Temple's bound with a proved gap for a ring of 10 sites in the Hubbard model

The 10 sites have one orbital each, and the 10 bonds are 1–2–…–10 and 1–10. The Hamiltonian is H = −t Σ hᵢⱼ + U Σ nᵢ↑nᵢ↓, where hᵢⱼ = Σσ (c†ᵢσ cⱼσ + h.c.) hops along a bond. Here t = 1 and U = 2, so energies are in units of t.

With six electrons and total spin 0, this finite lattice model has 4,950 multiplets, with energies E₀ ≤ E₁ ≤ …. We bound E₀ from both sides, using only products of the Hamiltonian with vectors.

Bounds are rounded outwards: lower ones (including Temple's ρ) down, and upper ones (the mean energies) up. Differences and percentages come from the printed numbers.

Temple's inequality says that a state with mean energy m and variance σ² gives E₀ ≥ m − σ²/(ρ − m), provided that m < ρ ≤ E₁. It follows from ⟨(H − E₀)(H − ρ)⟩ ≥ 0. A Ritz value for E₁ is an upper bound, so it can't serve as ρ. But the repulsion is positive, so no level Eⱼ falls as U grows, and at U = 0 all are known. The one-electron levels are ±2, ±1.618 (twice) and ±0.618 (twice). Listing their occupations from the lowest up, the free singlets begin:

level | occupations | energy
E₀ | 222 | −10.472
E₁–E₄ | 2121, 21201, 2211, … | −9.472
E₅–E₆ | 1221, 12201 | −9.090
E₇–E₁₆ | 2202, 21111, 2112, … | −8.472

The free E₁ gives ρ = −9.473, but at U = 2 the best trial state has m = −9.078569, which is above it. So start from E₇ ≥ −8.473 and raise U in steps, with the start and the steps planned from the numerical low spectrum up to the final U. Eⱼ ≥ x means that at most j levels lie below x, so finding i of them in a window under x leaves at most j − i below the window, there and at all larger U. Residuals verify each value to 10⁻⁴ (0.06 s in all, without the planning).

U | known | eigenvalues found below that | conclusion
0.65 | E₇ ≥ −8.473 | −8.5133, −8.5133 | E₅ ≥ −8.514
1.05 | E₅ ≥ −8.514 | −8.5546, −8.5546, −8.5928, −8.5928 | E₁ ≥ −8.593

So ρ = −8.593 is valid at U = 2, whereas such a chain from E₅ is estimated to end near −9.14. The trial states are Lanczos vectors grown from the free ground singlet, which has Σ⟨nᵢ↑nᵢ↓⟩ = 10×0.090 = 0.900, and so m ≈ −10.472 + 2×0.900. The tridiagonal matrix begins with −8.67, −2.80, −0.34, 0.79, 4.41 on its diagonal and 1.48, 2.31, 4.59, 4.01 beside it. Lehmann's bound is Temple's for the vector of the same Krylov space that makes it highest. Widths are shares of the 0.406 that m gains in all.

Lanczos steps | m ≥ E₀ | σ² | ρ − m | Temple | width | Lehmann | width
0 | −8.6721 | 2.20 | 0.0791 | −36.5 | 6854% | −36.5 | 6854%
1 | −9.025 | 0.286 | 0.432 | −9.69 | 164% | −9.62 | 147%
2 | −9.061 | 0.0946 | 0.468 | −9.27 | 51% | −9.21 | 37%
3 | −9.074 | 0.0289 | 0.481 | −9.135 | 15% | −9.116 | 10%
4 | −9.077 | 0.00910 | 0.484 | −9.096 | 4.7% | −9.090 | 3.2%
6 | −9.078458 | 0.000749 | 0.485458 | −9.0801 | 0.40% | −9.0796 | 0.28%
8 | −9.078560 | 0.000060 | 0.485560 | −9.07869 | 0.032% | −9.078648 | 0.022%
10 | −9.078569 | 0.0000055 | 0.485569 | −9.078581 | 0.0030% | −9.078577 | 0.0020%

Taking E₀ ≈ −9.078569, after two steps the upper bound is off by 0.018 and Temple's by 0.19. The inequality allows the admixed states to sit at ρ, 0.486 above E₀, while their typical excitation energy σ²/(m − E₀) is 0.0946/0.018 ≈ 5.3. The numerical E₁ ≈ −8.041 in place of ρ would narrow Temple's last bracket by a factor of 2.14. Temple's last bound is −9.078581, and Lehmann's best gives −9.078577 ≤ E₀ ≤ −9.078569. This singlet is nondegenerate, with the next at least 0.485569 higher.